Seven quantum particles joined as a network of 9 bonds: bounds from springs

Seven distinguishable particles of mass 1, except that numbers 4 and 5 have mass 10, move in the two-dimensional continuum at zero total momentum. They are bonded along 12, 15, 23, 26, 34, 45, 46, 56, 67, and H = Σpᵢ²/2mᵢ + Σ_bonds v(r), with ħ = 1. Bound the ground-state energy E for v = ln r and v = r.

Bounds are rounded outwards (lower ones down, upper ones up), and the constants in their formulas in the safe direction. Percentages come from the printed numbers.

If the kinetic energy is at least Σap², with each p conjugate to its bond, then E is at least the sum of the lowest levels e(a) of ap² + v. The naive split divides each particle's 1/2m equally among its bonds. Any springs kr²/2 on the bonds give a split that wastes nothing: if their ground state has ⟨r²⟩ = D on a bond, then a = kD²/2 and p = Σₗ⟨rₗ·r⟩pₗ/⟨r²⟩ (optimized Hall–Post). In the tables D, a and e are rounded down in turn, and sums count each bond of a row. For k = 1 the normal modes' z = ω² solve (10z² − 24z + 7)(10z⁴ − 102z³ + 327z² − 362z + 125) = 0, and are 0.340, 0.682, 1.06, 2.06, 3.42, 5.04, so Σω = ΣD ≈ 7.97.
bonds | naive a | D | a
12, 23 | 1/4 + 1/6 = 5/12 | 1.13211 | 0.64083
15, 34 | 1/4 + 1/60 = 4/15 | 0.84224 | 0.35468
26 | 1/6 + 1/8 = 7/24 | 1.03382 | 0.53439
45 | 1/60 + 1/60 = 1/30 | 0.33598 | 0.05644
46, 56 | 1/60 + 1/8 = 17/120 | 0.68025 | 0.23137
67 | 1/8 + 1/2 = 5/8 | 1.28965 | 0.83159

For v = ln r, scaling gives e(a) ≥ 0.526508 + (ln a)/2. The best springs obey k ∝ 1/D, solved by iteration (0.06 s) and rounded.
bond | naive e | e at k = 1 | tuned k | D | a | e
12 (×2) | 0.0887 | 0.3040 | 0.15 | 2.7516 | 0.5678 | 0.2435
15 (×2) | −0.1344 | 0.0082 | 0.22 | 1.8592 | 0.3802 | 0.0429
26 | −0.0896 | 0.2131 | 0.17 | 2.3847 | 0.4833 | 0.1629
45 | −1.1741 | −0.9108 | 1 | 0.4044 | 0.0817 | −0.7259
46 (×2) | −0.4507 | −0.2054 | 0.33 | 1.2309 | 0.2499 | −0.1669
67 | 0.2915 | 0.4343 | 0.11 | 3.7167 | 0.7597 | 0.3890
Summing over bonds gives E ≥ −1.9650 (naive), −0.0498 (k = 1) and 0.0650 (tuned k). Parabolas α + 6 kr²/2 that touch v lie above it, so envelope theory gives Σα + Σω ≤ −6.0533 + 3.6748 × √6, and E ≤ 2.9481. A Gaussian with variances sD has ⟨H⟩ ≤ 0.91868/s + 4.5 ln s + 3.0003, so E ≤ 0.3503 at s = 0.204. Write it as exp(−ρ²/4s). Any function of this hyperradius ρ sees at most −0.30623∇² + 9 ln ρ − 7.7963 in 12 dimensions, the operator that reproduces those terms, so E ≤ 0.2893.
Thus 0.0650 ≤ E ≤ 0.2893. Relative to ⟨T⟩ = 4.5, the three splits fall short by 50%, 7.5% and 5.0%, and the envelope misses by 59%. Tuning the springs closes 34% of the gap left at k = 1.

For v = r, scaling gives e(a) ≥ 1.73721 a^(1/3). The best springs obey k ∝ 1/√D, solved by iteration (0.06 s) and rounded.
bond | naive e | e at k = 1 | tuned k | D | a | e
12 (×2) | 1.297 | 1.49772 | 0.48 | 1.59293 | 0.60898 | 1.47249
15 (×2) | 1.118 | 1.22969 | 0.57 | 1.13404 | 0.36652 | 1.24323
26 | 1.152 | 1.40973 | 0.51 | 1.42119 | 0.51504 | 1.39251
45 | 0.559 | 0.66636 | 1 | 0.36776 | 0.06762 | 0.70774
46 (×2) | 0.905 | 1.06648 | 0.66 | 0.85347 | 0.24037 | 1.08013
67 | 1.485 | 1.63363 | 0.44 | 1.91431 | 0.80620 | 1.61683
Summing over bonds gives E ≥ 9.836 (naive), 11.29750 (k = 1) and 11.30878 (tuned k). Parabolas α + 1.94 kr²/2 that touch v lie above it, so envelope theory gives Σα + Σω ≤ 4.109 + 5.884 × √1.94, and E ≤ 12.305. A Gaussian with variances sD has ⟨H⟩ ≤ 1.4709/s + 12.137 √s, so E ≤ 11.352 at s = 0.389. Functions of its hyperradius see at most −0.49030∇² + 3.5774 ρ in 12 dimensions, so E ≤ 11.341.
Thus 11.30878 ≤ E ≤ 11.341. Relative to the best upper bound, the three splits fall short by 13%, 0.38% and 0.28%, and the envelope misses by 8.5%. Tuning the springs closes 26% of the gap left at k = 1.